Sums of squares for the cluster–Ising chain in a field

Each site n ∈ ℤ has a spin ½, with Pauli matrices Xₙ, Yₙ, Zₙ, and

H = Σₙ [−XₙZₙ₊₁Xₙ₊₂ − XₙXₙ₊₁ + Zₙ].

Bound the ground-state energy per site, e, by writing H as a constant plus squares.

Bounds are rounded outwards (lower ones down, upper ones up). Gaps come from the printed numbers, unless stated otherwise.

Term by term, e ≥ −3. Anticommuting terms do better: (−X₁Z₂X₃ − X₁X₂ + Z₁)² = 3, so e ≥ −√3 ≥ −1.733.

A square A†A has a nonnegative mean, and a Pauli string's lies in [−1, 1]. Write ≃ for equality once summed over translates.
A = 5 + 5Z₂ − 12iX₁Y₂ − 6Y₁Y₂ − 12X₂X₃ + 6iX₂Y₃ has A†A = 410 + 144Z₁ + 50Z₂ + 144Z₃ − 120X₁X₂ − 60Y₁Y₂ − 120X₂X₃ − 60Y₂Y₃ − 288X₁Z₂X₃ − 72Y₁Z₂Y₃ ≃ 410 + 338Z₁ − 240X₁X₂ − 120Y₁Y₂ − 288X₁Z₂X₃ − 72Y₁Z₂Y₃.
B = 11 + 5Z₂ + 4Y₁Y₂ − 6X₂X₃ + 4iX₂Y₃ − 8X₂Z₃X₄ has B†B = 278 + 110Z₂ + 48Z₃ + 88Y₁Y₂ − 132X₂X₃ − 40Y₂Y₃ − 64X₃X₄ + 32Y₁Z₂Y₃ − 176X₂Z₃X₄ ≃ 278 + 158Z₁ − 196X₁X₂ + 48Y₁Y₂ − 176X₁Z₂X₃ + 32Y₁Z₂Y₃.
The summand of H is then ≃ 0.00136 A†A + 0.00341 B†B − 1.50558 + 0.00154 Z₁ − 0.00524 X₁X₂ − 0.00048 Y₁Y₂ − 0.00816 X₁Z₂X₃ − 0.0112 Y₁Z₂Y₃, so e ≥ −1.5322, after subtracting the sizes of the leftover strings.

Matrix-product states of bond dimension χ give e ≤ −1.412 (χ = 2), −1.432 (χ = 4) and −1.435 (χ = 8 to 32). From its unrounded means, the best has ⟨A†A⟩ = 18 and ⟨B†B⟩ = 15.3. With their weights these contribute 0.024 + 0.052 = 0.076 to its excess of about 0.097 over −1.5322, and the leftover strings the rest. The best product state found has −1.174, which puts the correlation energy at about 0.261. Gaps to −1.435 below are fractions of that.

A semidefinite program finds the best squares built from all strings, of limited length, in a window of sites, with leftover terms of H bounded by their size:

most factors | most sites spanned | window | strings | e ≥ | gap | time
1 | 1 | 4 | 13 | −2.332 | 344% | 0.01 s
1 | 1 | 12 | 37 | −2.311 | 336% | 0.01 s
2 | 2 | 4 | 40 | −1.514 | 30% | 0.01 s
2 | 2 | 10 | 112 | −1.479 | 17% | 0.09 s
2 | 3 | 6 | 100 | −1.489 | 21% | 0.09 s
3 | 3 | 4 | 112 | −1.514 | 30% | 0.06 s
3 | 3 | 6 | 208 | −1.489 | 21% | 0.4 s
2 | 3 | 10 | 184 | −1.463 | 11% | 0.4 s
3 | 3 | 8 | 304 | −1.463 | 11% | 3 s
3 | 4 | 6 | 397 | −1.489 | 21% | 2 s

So −1.463 ≤ e ≤ −1.435. The lower bound comes from the row (3, 3, 8), by a separate certificate that is not printed. The row (2, 3, 10) falls from −1.463 to −1.475 when the squares may not use YₙXₙ₊₁ anywhere, −1.475 without XₙYₙ₊₁, −1.474 without XₙXₙ₊₁, −1.471 without the identity, −1.467 without Zₙ, −1.466 without YₙYₙ₊₁ and −1.464 without ZₙZₙ₊₁. Dropping Xₙ alone widens its unrounded gap by under 2%. Other strings, which it uses no more than these, were not tested.

uncertified mean | best row's optimum | trial state
XₙZₙ₊₁Xₙ₊₂ | 0.572 | 0.551
XₙXₙ₊₁ | 0.317 | 0.333
Zₙ | −0.573 | −0.551
YₙYₙ₊₁ | −0.296 | −0.276
YₙZₙ₊₁Yₙ₊₂ | −0.023 | 0.000